Ground-state bootstrap of a circuit of four Josephson junctions on three islands

Superconducting islands 1, 2 and 3 and the ground, 0, are joined by the junctions 1–0 (area 0.75), 2–0, 2–3 (flux phase π) and 3–0 (area 0.5). A junction of the default area, 1, has capacitance C and Josephson energy 10, in units of e²/2C. A further capacitance C joins 1–3. H = 4nᵀc⁻¹n + V, where c is the capacitance matrix in units of C, nⱼ = −i ∂/∂φⱼ counts Cooper pairs, with no cut-off, and
  V = −7.5 cos φ₁ − 10 cos φ₂ − 5 cos φ₃ + 10 cos(φ₂ − φ₃).
Bound the ground energy E₀ on both sides.

Bounds, including derived ones, are rounded outwards (lower ones down, upper ones up). Gaps and growth factors come from the printed numbers.

Here c = [1.75, 0, −1; 0, 2, −1; −1, −1, 2.5], so the charging energy is 3.2n₁² + 1.6n₁n₂ + 3.2n₁n₃ + 2.7n₂² + 2.8n₂n₃ + 2.8n₃². The ground state is invariant under (φ₁, φ₂, φ₃) → (−φ₁, −φ₂, −φ₃). For an angle θ, write i[H, θ] = 2κm with [θ, m] = i, and V′ = i[m, V]. The stationarity of m sin tθ is the recursion 2κt⟨m cos tθ m⟩ = ⟨V′ sin tθ⟩ − ½κt³⟨cos tθ⟩. For instance, at t = 1:
  θ = φ₁: κ = 3.2, m = n₁ + 0.25n₂ + 0.5n₃, V′ = 7.5 sin φ₁ + 2.5 sin φ₂ + 2.5 sin φ₃ + 2.5 sin(φ₂ − φ₃)
    ⟨m cos θ m⟩ = (75 − 32⟨cos φ₁⟩ − 75⟨cos 2φ₁⟩ − 25⟨cos(φ₁ + φ₂)⟩ − 25⟨cos(φ₁ + φ₃)⟩ + 25⟨cos(φ₁ − φ₃)⟩ + 25⟨cos(φ₁ − φ₂)⟩ − 25⟨cos(φ₁ + φ₂ − φ₃)⟩ + 25⟨cos(φ₁ − φ₂ + φ₃)⟩)/128
  θ = φ₂: κ = 2.7, m = (8n₁ + 27n₂ + 14n₃)/27, V′ = (60 sin φ₁ + 270 sin φ₂ + 70 sin φ₃ − 130 sin(φ₂ − φ₃))/27
    ⟨m cos θ m⟩ = (2700 − 729⟨cos φ₂⟩ − 1300⟨cos φ₃⟩ − 600⟨cos(φ₁ + φ₂)⟩ + 600⟨cos(φ₁ − φ₂)⟩ − 2700⟨cos 2φ₂⟩ − 700⟨cos(φ₂ + φ₃)⟩ + 700⟨cos(φ₂ − φ₃)⟩ + 1300⟨cos(2φ₂ − φ₃)⟩)/2916

For a real periodic F, H is the local energy ε = (H exp F)/exp F plus a positive form in the operators ∂ⱼ − ∂ⱼF. Take
  F = 0.9 cos φ₁ + cos φ₂ + 0.4 cos φ₃ − cos(φ₂ − φ₃)
  ∂₁F = −0.9 sin φ₁
  ∂₂F = −sin φ₂ + sin(φ₂ − φ₃)
  ∂₃F = −0.4 sin φ₃ − sin(φ₂ − φ₃)
  ε = −4.22 − 4.62 cos φ₁ − 6.74 cos φ₂ − 2.58 cos φ₃ + 1.296 cos 2φ₁ + 0.72 cos(φ₁ + φ₂) + 0.576 cos(φ₁ + φ₃) − 0.576 cos(φ₁ − φ₃) − 0.72 cos(φ₁ − φ₂) + 1.35 cos 2φ₂ + 0.56 cos(φ₂ + φ₃) + 6.74 cos(φ₂ − φ₃) + 0.224 cos 2φ₃ + 0.72 cos(φ₁ + φ₂ − φ₃) − 0.72 cos(φ₁ − φ₂ + φ₃) − 1.3 cos(2φ₂ − φ₃) − 0.56 cos(φ₂ − 2φ₃) + 1.35 cos(2φ₂ − 2φ₃)
A sum of squares proves ε ≥ −15.8, so E₀ ≥ −15.8. With more harmonics,
  F = 0.94 cos φ₁ + 1.29 cos φ₂ + 0.43 cos φ₃ − 0.06 cos 2φ₂ − 1.29 cos(φ₂ − φ₃) − 0.06 cos(2φ₂ − 2φ₃)
  ε = −6.20457 − 4.492 cos φ₁ − 5.32246 cos φ₂ − 1.63267 cos φ₃ + 1.41376 cos 2φ₁ + 0.97008 cos(φ₁ + φ₂) + 0.64672 cos(φ₁ + φ₃) − 0.64672 cos(φ₁ − φ₃) − 0.97008 cos(φ₁ − φ₂) + 1.598535 cos 2φ₂ + 0.57534 cos(φ₂ + φ₃) + 5.32246 cos(φ₂ − φ₃) + 0.24014 cos 2φ₃ − 0.09024 cos(φ₁ + 2φ₂) + 0.97008 cos(φ₁ + φ₂ − φ₃) − 0.97008 cos(φ₁ − φ₂ + φ₃) + 0.09024 cos(φ₁ − 2φ₂) − 0.41796 cos 3φ₂ − 0.07224 cos(2φ₂ + φ₃) − 2.01885 cos(2φ₂ − φ₃) − 0.57534 cos(φ₂ − 2φ₃) + 0.01944 cos 4φ₂ + 0.20124 cos(3φ₂ − φ₃) + 1.598535 cos(2φ₂ − 2φ₃) + 0.09024 cos(φ₁ + 2φ₂ − 2φ₃) − 0.09024 cos(φ₁ − 2φ₂ + 2φ₃) − 0.20124 cos(3φ₂ − 2φ₃) − 0.07224 cos(2φ₂ − 3φ₃) + 0.01872 cos(4φ₂ − 2φ₃) + 0.41796 cos(3φ₂ − 3φ₃) + 0.01944 cos(4φ₂ − 4φ₃)
Now ε ≥ −15.2, so E₀ ≥ −15.2.

At level L, an operator O combines products of up to L of V's exponentials, and of up to L − 1 with one nⱼ. Every state has ⟨O†O⟩ ≥ 0, and the ground state is stationary and has ⟨O†[H, O]⟩ ≥ 0 too. The least and greatest ⟨H⟩ that they allow bound E₀, by exactly checked semidefinite duals. The gap is from the lower bound to the best trial energy, relative to the zero-point energy, E₀ − min V ≈ 8.20.

L | operators | lower, from ⟨O†O⟩ alone | lower | upper | gap | seconds
1 | 12 | −15.33 | −15.08 | none | 0.095 | 0.1
2 | 62 | −14.376 | −14.321 | −12.10 | 0.0029 | 8

Trial states give E₀ ≤ −12.19 (a product state) and E₀ ≤ −14.297 (all |nⱼ| ≤ 9). With constraints left out at level 2:

restriction | lower | distance from the best trial energy grows by
only multiples of one term's angle | −14.334 | ×1.5
⟨O†[H, O]⟩ ≥ 0 only at level 1, stationarity kept | −14.373 | ×3.2
no product of two exponentials | −14.42 | ×5.1
no new operator uses φ₁ | −14.58 | ×12
no new operator uses φ₃ | −14.335 | ×1.6

The constraints bound other means too. The last two columns are uncertified.

mean of | certified at level 2, with ⟨H⟩ ≤ the trial energy | an optimum of ⟨O†O⟩ ≥ 0 at level 1 | product state
cos φ₁ | [0.760, 0.775] | 0.77 | 0.77
cos φ₂ | [0.743, 0.763] | 0.73 | 0.86
cos(φ₂ − φ₃) | [−0.763, −0.743] | −0.73 | −0.57
cos φ₃ | [−0.551, −0.521] | −0.40 | −0.67
n₁² | [0.485, 0.527] | 0.39 | 0.46
n₁n₂ | [−0.009, 0.009] | 0 within 10⁻⁴ | 0 within 10⁻⁴
n₃² | [0.443, 0.496] | 0.34 | 0.30

The mean of −5 cos φ₃ is provably positive, so that term is frustrated. O = 0.7 sin φ₁ − sin φ₂ + 0.8 sin φ₃ − sin(φ₂ − φ₃) has zero mean, ⟨O[H, O]⟩ ≤ 4.259 and ⟨O²⟩ ≥ 1.782, so E₁ − E₀ ≤ 2.391 (diagonalization gives 1.814). With a flux phase of 0 on junction 2–3 instead, level 2 and a trial state put E₀ in [−21.656, −21.643], lower by at least 7.32.